Closed-form bounds for an acyclic C₁₄H₁₆ non-Kekulé diradical in the Hubbard model

The molecule is C₁₄H₁₆, with the SMILES [CH2]C=C(C=C)C=CC=C(C=C)C([CH2])=C. Its 14 carbons, numbered in that order, have one π orbital each, and the 13 bonds are 1–2–3–4–5, 6–7–8–9–10–11, 12–13, 3–6, 9–12 and 12–14. The Hamiltonian is H = −t Σ hᵢⱼ + U Σ nᵢ↑nᵢ↓, where hᵢⱼ = Σσ (c†ᵢσ cⱼσ + h.c.) hops along a bond. Here t = 1 and U = 2.4, so energies are in units of t.

We bracket E₀, the lowest energy of this finite lattice model with 14 π electrons, from the bond graph and its spectrum. Working figures are rounded, while bounds come from interval arithmetic.

Bounds are rounded outwards (lower ones down, upper ones up), and working figures to the nearest. Gaps and percentages come from the printed bounds, and a percentage after “at least” is rounded down.

The graph is bipartite, with the eight atoms 1, 3, 5, 7, 9, 11, 13 and 14 on one sublattice and six on the other, so by Lieb's theorem the ground state has spin 1. Its adjacency matrix A has two zero eigenvalues, and the others are ±x, where y = x² solves y⁶ − 13y⁵ + 63y⁴ − 143y³ + 159y² − 80y + 13 = 0. So x = 2.1510, 1.9814, 1.3523, 1.1502, 1 and 0.5439. Dropping the repulsion gives E₀ ≥ −2Σx ≥ −16.358.

At half filling the repulsion equals 1.2Σ(nᵢ − 1)². Give each atom all of its repulsion and half of each hop. Its d neighbours act as one orbital with hopping √d/2, so that star's lowest energy is 0.6 − √(0.36 + d). With five of degree 1, six of degree 2 and three of degree 3, E₀ ≥ −5×0.5662 − 6×0.9363 − 3×1.2331 = −12.1481.

Langer and Mattis's bound splits H − 8.4 by spin, into two copies of Tσ + 0.6Σsᵢ(nᵢσ − ½), where Tσ is one spin's hopping and sᵢ = 2nᵢ,−σ − 1 = ±1 is conserved. With s the diagonal matrix of those signs, each is at least −½tr√(A² + 0.36 − 0.6(As + sA)). Changing sign on one sublattice reverses only the last term, so by concavity it can be dropped:
E₀ ≥ 8.4 − tr√(A² + 0.36) ≈ 8.4 − 2(2.2331 + 2.0703 + 1.4794 + 1.2973 + 1.1662 + 0.8098) − 2×0.6 = −10.9122, and the certified bound is E₀ ≥ −10.913.

For upper bounds, let the two spins fill the negative levels of −A with opposite staggered potentials ±Δ. At Δ = 0.7, with ω = √(x² + Δ²), each eigenvalue ±x contributes −x²/ω to the hopping energy and Δ/ω to the total staggered moment.

x | eigenvalues | ω | x²/ω | Δ/ω
2.1510 | 2 | 2.2620 | 2.0454 | 0.3095
1.9814 | 2 | 2.1014 | 1.8683 | 0.3331
1.3523 | 2 | 1.5227 | 1.2010 | 0.4597
1.1502 | 2 | 1.3465 | 0.9825 | 0.5199
1.0000 | 2 | 1.2207 | 0.8192 | 0.5734
0.5439 | 2 | 0.8865 | 0.3337 | 0.7896
0.0000 | 2 | 0.7000 | 0.0000 | 1.0000

The hopping energy is −14.5002, and the moment per atom is m = 0.56931. Each atom's double occupancy is (1 − mᵢ²)/4, and uneven moments only lower the total, so this spin-density wave's repulsion is at most 8.4(1 − m²) ≈ 5.6774, and E₀ ≤ −8.822. A self-consistent unrestricted determinant reaches −8.933, with |n↑ − n↓| = 0.76 (13, 14), 0.65 (11), 0.64 (1, 5), 0.50 (6), 0.49 (8), 0.46 (2, 4, 7, 10), 0.43 (9), 0.41 (3) and 0.38 (12) on the atoms in brackets.

A product of singlets puts the two-electron ground state on 2–3, 4–5, 6–7, 8–9, 10–11 and 12–14 (1.2 − √5.44 = −1.1324 each), and leaves one electron on each of atoms 1 and 13. The other seven bonds average to zero, so E₀ ≤ −6.794.

With the unrestricted determinant, −10.913 ≤ E₀ ≤ −8.933, a gap of 22% of that state's binding energy from separate atoms. A matrix-product state of bond dimension 200 reaches −10.007, so at least 54% of that gap is on the upper side. Redoing the closed-form constructions at other U gives:

U | E₀ ≥ | ≤ spin-density wave | ≤ product of singlets | gap to the best of these
0.5 | −14.942 | −14.651 | −10.593 | 2.0%
1 | −13.689 | −12.972 | −9.369 | 5.5%
2 | −11.610 | −9.862 | −7.416 | 18%
4 | −8.701 | −5.979 | −4.970 | 46%
8 | −5.566 | −3.178 | −2.832 | 75%
16 | −3.100 | −1.615 | −1.477 | 92%